Rydberg blockade on a 5×5 array, at detuning Δ = 0

25 atoms sit on a square grid of spacing 1:
  1  2  3  4  5
  6  7  8  9 10
 11 12 13 14 15
 16 17 18 19 20
 21 22 23 24 25
A radius of 2.1 blockades 102 pairs. No such pair may be doubly excited. In units of half the Rabi frequency, H = −Σ σˣᵢ − Δk on the allowed configurations, where k counts excited atoms and Δ = 0. Bound the lowest energy E₀.

Bounds, including those on Hψ/ψ, ⟨k⟩ and the cliques' levels, are rounded outwards (lower ones down, upper ones up). Widths come from the printed bounds.

Keeping the blockade only inside the cliques {1,2,3,7}, {4,5,9,10}, {6,11,16}, {8,12,13,14,18}, {15,19,20,25}, {17,21,22,23}, {24} enlarges the space, which can only lower the energy. Each clique is then a superatom whose drive grows as √size, with lowest level −√5 > −2.237, −√4 = −2, −√3 > −1.733 and −√1 = −1, so E₀ ≥ −2.237 − 4×2 − 1.733 − 1 = −12.97.

Off-diagonal elements are ≤ 0, so E₀ ≥ min Hψ/ψ for any ψ > 0 (Barta). The N(k) configurations with k excitations leave at most F(k) atoms free to be excited. Take ψ = 0.49ᵏ. Then Hψ/ψ (last column) is lowest for an excited set that leaves the most free:
k | N | such a set | its free atoms | F | −k/0.49 − 0.49F ≥
0 | 1 | {} | {1…25} | 25 | −12.25
1 | 25 | {1} | {4,5,8,9,10,12…25} | 19 | −11.36
2 | 198 | {1,5} | {8,12,13,14,16…25} | 14 | −10.95
3 | 598 | {1,5,8} | {16,17,19…25} | 9 | −10.54
4 | 642 | {1,4,12,21} | {15,19,20,24,25} | 5 | −10.62
5 | 187 | {1,4,12,15,21} | {24} | 1 | −10.7
6 | 4 | {1,4,12,15,21,24} | {} | 0 | −12.25
So this ψ gives E₀ ≥ −12.25. From above, ψ = 0.4ᵏ weights the rows by N×0.16ᵏ, mostly k = 0 (7.7%), k = 1 (30.9%), k = 2 (39.1%), k = 3 (18.9%) and k = 4 (3.2%). The unrounded weights give ⟨k⟩ ≥ 1.795, so E₀ ≤ −(2/0.4)⟨k⟩ ≤ −8.97.

Now let ψ be any function of k. Barta gives E₀ ≥ −10.85 if every ratio r(k) = ψ(k+1)/ψ(k) has F(k)r(k) ≤ 10.85 − k/r(k−1). Rounding each down:
  r(0) = 10.85/25 → 0.434
  r(1) = (10.85 − 1/0.434)/19 → 0.4497
  r(2) = (10.85 − 2/0.4497)/14 → 0.4573
  r(3) = (10.85 − 3/0.4573)/9 → 0.4766
  r(4) = (10.85 − 4/0.4766)/5 → 0.4914
  r(5) = (10.85 − 5/0.4914)/1 → 0.6749
and finally 10.85 − 6/0.6749 ≈ 2.0 ≥ 0. This is a tridiagonal eigenproblem with squared off-diagonals (k+1)F(k) = 25, 38, 42, 36, 25, 6. Rayleigh's upper bound replaces F(k) by its mean (k+1)N(k+1)/N(k), giving 25, 2²×198/25 ≈ 31.7, 3²×598/198 ≈ 27.2, 4²×642/598 ≈ 17.2, 5²×187/642 ≈ 7.28, 6²×4/187 ≈ 0.770.

Or each excited atom brings its own factor:
atoms | neighbours | factor | true occupation ≈
1, 5, 21, 25 | 1: {2,3,6,7,11} | 0.59 | 0.16
2, 4, 6, 10, 16, 20, 22, 24 | 2: {1,3,4,6,7,8,12} | 0.51 | 0.08
3, 11, 15, 23 | 3: {1,2,4,5,7,8,9,13} | 0.51 | 0.06
7, 9, 17, 19 | 7: {1,2,3,6,8,9,11,12,13,17} | 0.27 | 0.04
8, 12, 14, 18 | 8: {2,3,4,6,7,9,10,12,13,14,18} | 0.44 | 0.05
13 | 13: {3,7,8,9,11,12,14,15,17,18,19,23} | 0.27 | 0.06
Of the 1655 configurations, none is worse than the first of these three:
  {4,7,15,18,21} excited, none free: −2/0.51 − 1/0.27 − 1/0.44 − 1/0.59 ≥ −11.593
  none excited, all free: −4×0.59 − 12×0.51 − 5×0.27 − 4×0.44 ≥ −11.590
  {3,10,11,19,22} excited, none free: −4/0.51 − 1/0.27 ≥ −11.547
So E₀ ≥ −11.593, against −12.25 with one factor.

Barta's and Rayleigh's bounds, each optimized separately, with parameters counted after symmetry and widths relative to the 9.1785 that driving provably gains:
  ψ(k), from the two tridiagonal eigenvalues (6 parameters): [−10.8451, −9.0108], 20%
  a factor per excited atom (6 parameters): [−11.5710, −9.1218], 27%
  × a function of k (11 parameters): [−10.1218, −9.1403], 11%
  × a factor per free atom (17 parameters, 0.1 s): [−9.3805, −9.1758], 2.2%
  × pair factors at distance 2 in the blockade graph (36 parameters, 0.2 s): [−9.2774, −9.1767], 1.1%
  eigenvector (all 1655 configurations): [−9.1786, −9.1785]

Eigenvectors also give E₀ ≥ −8.7041 at Δ = −0.25 and −9.6924 at 0.25. By concavity in Δ, the ground state's ⟨k⟩ lies between 4(9.1785 − 8.7041) = 1.8976 and 4(9.6924 − 9.1785) = 2.0556.